Is there a bond in the 9kπ state of OH⁸⁺?

An electron in ℝ³ has H = −½Δ − 8/r_A − 1/r_B in atomic units, with A and B fixed R apart. In ξ = (r_A+r_B)/R and η = (r_B−r_A)/R, the level that becomes 9k in the united atom, 9kπ, has axial angular momentum m = 1, one node in ξ and 6 nodes in η. With its energy E(R), does W = E + 8/R have a well, or dip under its limit at infinite R?

Bounds are rounded outwards (lower ones down, upper ones up), with distances after "good to" rounded up. The percentage and the limit on t come from the printed numbers, and are rounded down.

The levels 3pπ, 4dπ, … differ only in η nodes and never cross. At large R the first 6 go to A's n = 3 to 8, so 9kπ ends at −32/81 on A, with n = 9 and parabolic numbers n₁ = 1, n₂ = 6. There W ≈ −32/81 + 7/R − 135/(16R²) − 2835/(64R³) (uncertified), which repels at long range through the charges 1 and 7 of the fragments.

With E = −2p²/R², 2r_Ar_B(H−E) is the sum of X = −∂(ξ²−1)∂ + 1/(ξ²−1) + p²(ξ²−1) − 9Rξ on ξ > 1 and Y = −∂(1−η²)∂ + 1/(1−η²) + p²(1−η²) − 7Rη on |η| < 1. X's second eigenvalue α and Y's seventh β grow with p and cancel at the level, so 9kπ lies above a trial energy exactly when α + β > 0 there. On Laguerre and Legendre series, X and Y are diagonal plus a sum of squares. Dropping the squares beyond a cut gives exact floors under α and β, and zeroing the coefficients beyond it gives ceilings. At R = 16, cuts at N Laguerre and L Legendre terms give:
N | L | W ≥ | W ≤ | above −32/81?
3 | 8 | −0.752 | 0.159 | undecided
3 | 10 | −0.457 | 0.080 | undecided
4 | 12 | −0.141 | 0.029 | yes
4 | 14 | −0.020 | 0.009 | yes
4 | 16 | −0.006 | 0.003 | yes
5 | 18 | 0.000 | 0.002 | yes

By the virial theorem the product RE falls as R grows, with slope −⟨−½Δ⟩. So a floor under E at R keeps W ≥ −32/81 inwards as far as (RE + 8)/(−32/81). From R = 100:
E(100) ≥ −0.406, so RW ≥ 100×(−0.406) + 8 = −32.6, good to 83.
E(83) ≥ −0.409, so RW ≥ 83×(−0.409) + 8 = −25.947, good to 66.
E(66) ≥ −0.413, so RW ≥ 66×(−0.413) + 8 = −19.258, good to 49.
E(49) ≥ −0.42, so RW ≥ 49×(−0.42) + 8 = −12.58, good to 32.
E(32) ≥ −0.436, so RW ≥ 32×(−0.436) + 8 = −5.952, good to 16.
E(16) ≥ −0.499, so RW ≥ 16×(−0.499) + 8 = 0.016, which isn't negative.
These 6 steps (90 ms) prove W ≥ −32/81 for all R ≤ 100. They exclude neither a well above −32/81 nor one beyond 100. The 7/R alone would allow steps of 7/(32/81) ≈ 17.7; the first is 17, and the shortest but the last 16.

At R = 16, E ≤ −0.4988 lies at least 0.103 under −32/81, which is at least 20.6% of the repulsion 8/16. Multiplying both charges by t and dividing R by t multiplies E by t² and the repulsion by t³, so 9kπ would dip under its limit for t < 0.206.